A Bose mixture of 6 + 3 particles with masses 1 and 1

In the 3D continuum (ħ = 1), 6 bosons A of mass 1 and 3 bosons B of mass 1 attract through −g/r, with g = 1 for AA, 1 for BB and 2 for AB. Bound the lowest energy E at zero total momentum.

Final and intermediate bounds are rounded outwards (lower ones down, upper ones up). Gaps come from the printed bounds.

1. Sharing the kinetic energy. Give like pairs k = (pᵢ − pⱼ)/2, and unlike ones, with i in A, k = xpᵢ − ypⱼ, where x + y = 1. Each k is conjugate to its pair's separation, so if the kinetic energy is Σ ak², H is a sum of hydrogen atoms, each at least −g²/(4a). Let S and S′ be each species' sum of p², and ±Q its total momentum. Then Σ k² is (6S − Q²)/4 over AA, (3S′ − Q²)/4 over BB, and 3x²S + 6y²S′ + 2xyQ² over AB. Matching the kinetic energy fixes the three a. The best x below comes from a scan.
x = 1/2: (2/9)(6S − Q²)/4 + (2/9)(3S′ − Q²)/4 + (2/9)(3S/4 + 3S′/2 + Q²/2) = S/2 + S′/2,
so E ≥ −(15·1²/(2/9) + 3·1²/(2/9) + 18·2²/(2/9))/4 = −405/4 ≥ −101.3.
x = 0.58: (2518/15123)(6S − Q²)/4 + (4790/15123)(3S′ − Q²)/4 + (1250/5041)(1.0092S + 1.0584S′ + 0.4872Q²) = S/2 + S′/2,
so E ≥ −(15·1²/(2518/15123) + 3·1²/(4790/15123) + 18·2²/(1250/5041))/4 ≥ −97.5.

2. Local energy. For ψ > 0, E is at least the least Hψ/ψ (Barta). Take a product of e^(−cr) over pairs, with c = μg and μ the reduced mass. Every 1/r cancels, each pair leaves −c²/(2μ), and each angle leaves −w cos θ, with w the product of the corner's two c over its mass. Maximize each triangle's three angles together. With unit vectors eᵢ along the opposite sides, taken round the triangle, Σ wᵢ cos θᵢ = w₁w₂w₃(Σ 1/wᵢ² − |Σ eᵢ/wᵢ|²)/2. Drop the square, unless one 1/w outweighs the other two: then the maximum is on a line, the two larger w less the smallest. Here c = 1/2 for AA, 1/2 for BB and 1 for AB, and the pairs leave −15·(1/4) − 3·(1/4) − 18 = −45/2.
20 triangles AAA: w = 1/4, 1/4, 1/4 give at most 3·(1/4)/2 = 0.375
45 triangles AAB: w = 1/2, 1/2, 1 give at most ((1/2)/(1/2) + (1/2)/(1/2) + (1/2)·(1/2))/2 = 1.125
18 triangles ABB: w = 1, 1/2, 1/2 give at most ((1/2)/(1/2) + (1/2)/(1/2) + (1/2)·(1/2))/2 = 1.125
One triangle BBB: w = 1/4, 1/4, 1/4 give at most 3·(1/4)/2 = 0.375
So E ≥ −45/2 − 20·0.375 − 45·1.125 − 18·1.125 − 0.375 = −405/4 ≥ −101.3.

3. Product states. Any state bounds E from above, by −V²/(4T) after the best dilation, where V is its attraction and T its kinetic energy less the centre of mass's. N particles of mass m add N(1/m − 1/9)⟨p²⟩/2 to T. Clouds from e^(−ar) and e^(−br) have ⟨1/r₁₂⟩ = ab(a² + 3ab + b²)/(a + b)³, which is 5a/8 at a = b. For e^(−ar²/2) and e^(−br²/2) it's 2√(ab/(π(a + b))). T is 8/3 of an A's ⟨p²⟩ plus 4/3 of a B's.
With A in e^(−7r) and B in e^(−8r), T = (8/3)·49 + (4/3)·64 = 216 and V = 15·5·7/8 + 3·5·8/8 + 36·7·8·(7² + 3·7·8 + 8²)/15³ ≥ 248.47. So E ≤ −248.47²/(4·216) ≤ −71.4.
With A in e^(−3r²) and B in e^(−7r²/2), T = 1.5·((8/3)·6 + (4/3)·7) = 38 and V = (2/√π)(15·√3 + 3·√(7/2) + 36·√(42/13)) ≥ 108.66. So E ≤ −108.66²/(4·38) ≤ −77.6.

Result: −97.5 ≤ E ≤ −77.6. Relative to the trial state's total binding, 77.6, the gaps are 30.5% (shared kinetic energy at x = 1/2), 25.6% (shared kinetic energy at x = 0.58) and 30.5% (local energy). Alone, each species' energy is at least −N²(N − 1)mg²/16 (Hall–Post), or −45/4 − 9/8 in all, so mixing gains at least 65.2.

Second case. 6 bosons A of mass 1 and 3 bosons B of mass 1 attract through −g/r, with g = 3 for AA, 2 for BB and 1 for AB.

1. Sharing the kinetic energy.
x = 1/2: (2/9)(6S − Q²)/4 + (2/9)(3S′ − Q²)/4 + (2/9)(3S/4 + 3S′/2 + Q²/2) = S/2 + S′/2,
so E ≥ −(15·3²/(2/9) + 3·2²/(2/9) + 18·1²/(2/9))/4 = −1485/8 ≥ −185.7.
x = 0.43: (19102/73947)(6S − Q²)/4 + (10310/73947)(3S′ − Q²)/4 + (5000/24649)(0.5547S + 1.9494S′ + 0.4902Q²) = S/2 + S′/2,
so E ≥ −(15·3²/(19102/73947) + 3·2²/(10310/73947) + 18·1²/(5000/24649))/4 ≥ −174.4.

2. Local energy. Here c = 3/2 for AA, 1 for BB and 1/2 for AB, and the pairs leave −15·(9/4) − 3 − 18·(1/4) = −165/4.
20 triangles AAA: w = 9/4, 9/4, 9/4 give at most 3·(9/4)/2 = 3.375
45 triangles AAB: w = 3/4, 3/4, 1/4 give at most 3/4 + 3/4 − 1/4 = 1.25
18 triangles ABB: w = 1/4, 1/2, 1/2 give at most 1/2 + 1/2 − 1/4 = 0.75
One triangle BBB: w = 1, 1, 1 give at most 3·1/2 = 1.5
So E ≥ −165/4 − 20·3.375 − 45·1.25 − 18·0.75 − 1.5 = −180.

3. Product states. T is 8/3 of an A's ⟨p²⟩ plus 4/3 of a B's.
With A in e^(−4r) and B in e^(−3r), T = (8/3)·16 + (4/3)·9 = 164/3 and V = 45·5·4/8 + 6·5·3/8 + 18·4·3·(4² + 3·4·3 + 3²)/7³ ≥ 162.16. So E ≤ −162.16²/(4·(164/3)) ≤ −120.2.
With A in e^(−7r²/2) and B in e^(−2r²), T = 1.5·((8/3)·7 + (4/3)·4) = 36 and V = (2/√π)(45·√(7/2) + 6·√2 + 18·√(28/11)) ≥ 136.97. So E ≤ −136.97²/(4·36) ≤ −130.2.

Result: −174.4 ≤ E ≤ −130.2. Relative to the trial state's total binding, 130.2, the gaps are 42.6% (shared kinetic energy at x = 1/2), 33.9% (shared kinetic energy at x = 0.43) and 38.2% (local energy). Alone, each species' energy is at least −N²(N − 1)mg²/16 (Hall–Post), or −405/4 − 9/2 in all, so mixing gains at least 24.4.

Third case. 6 bosons A of mass 1 and 3 bosons B of mass 1 attract through −g/r, with g = 1 for AA, 3 for BB and 1 for AB.

1. Sharing the kinetic energy.
x = 1/2: (2/9)(6S − Q²)/4 + (2/9)(3S′ − Q²)/4 + (2/9)(3S/4 + 3S′/2 + Q²/2) = S/2 + S′/2,
so E ≥ −(15·1²/(2/9) + 3·3²/(2/9) + 18·1²/(2/9))/4 = −67.5.
x = 0.58: (2518/15123)(6S − Q²)/4 + (4790/15123)(3S′ − Q²)/4 + (1250/5041)(1.0092S + 1.0584S′ + 0.4872Q²) = S/2 + S′/2,
so E ≥ −(15·1²/(2518/15123) + 3·3²/(4790/15123) + 18·1²/(1250/5041))/4 ≥ −61.99.

2. Local energy. Here c = 1/2 for AA, 3/2 for BB and 1/2 for AB, and the pairs leave −15·(1/4) − 3·(9/4) − 18·(1/4) = −15.
20 triangles AAA: w = 1/4, 1/4, 1/4 give at most 3·(1/4)/2 = 0.375
45 triangles AAB: w = 1/4, 1/4, 1/4 give at most 3·(1/4)/2 = 0.375
18 triangles ABB: w = 1/4, 3/4, 3/4 give at most 3/4 + 3/4 − 1/4 = 1.25
One triangle BBB: w = 9/4, 9/4, 9/4 give at most 3·(9/4)/2 = 3.375
So E ≥ −15 − 20·0.375 − 45·0.375 − 18·1.25 − 3.375 = −65.25.

3. Product states. T is 8/3 of an A's ⟨p²⟩ plus 4/3 of a B's.
With A in e^(−5r) and B in e^(−6r), T = (8/3)·25 + (4/3)·36 = 344/3 and V = 15·5·5/8 + 9·5·6/8 + 18·5·6·(5² + 3·5·6 + 6²)/11³ ≥ 141.88. So E ≤ −141.88²/(4·(344/3)) ≤ −43.88.
With A in e^(−5r²/2) and B in e^(−7r²/2), T = 1.5·((8/3)·5 + (4/3)·7) = 34 and V = (2/√π)(15·√(5/2) + 9·√(7/2) + 18·√(35/12)) ≥ 80.448. So E ≤ −80.448²/(4·34) ≤ −47.58.

Result: −61.99 ≤ E ≤ −47.58. Relative to the trial state's total binding, 47.58, the gaps are 41.9% (shared kinetic energy at x = 1/2), 30.3% (shared kinetic energy at x = 0.58) and 37.1% (local energy). Alone, each species' energy is at least −N²(N − 1)mg²/16 (Hall–Post), or −45/4 − 81/8 in all, so mixing gains at least 26.20.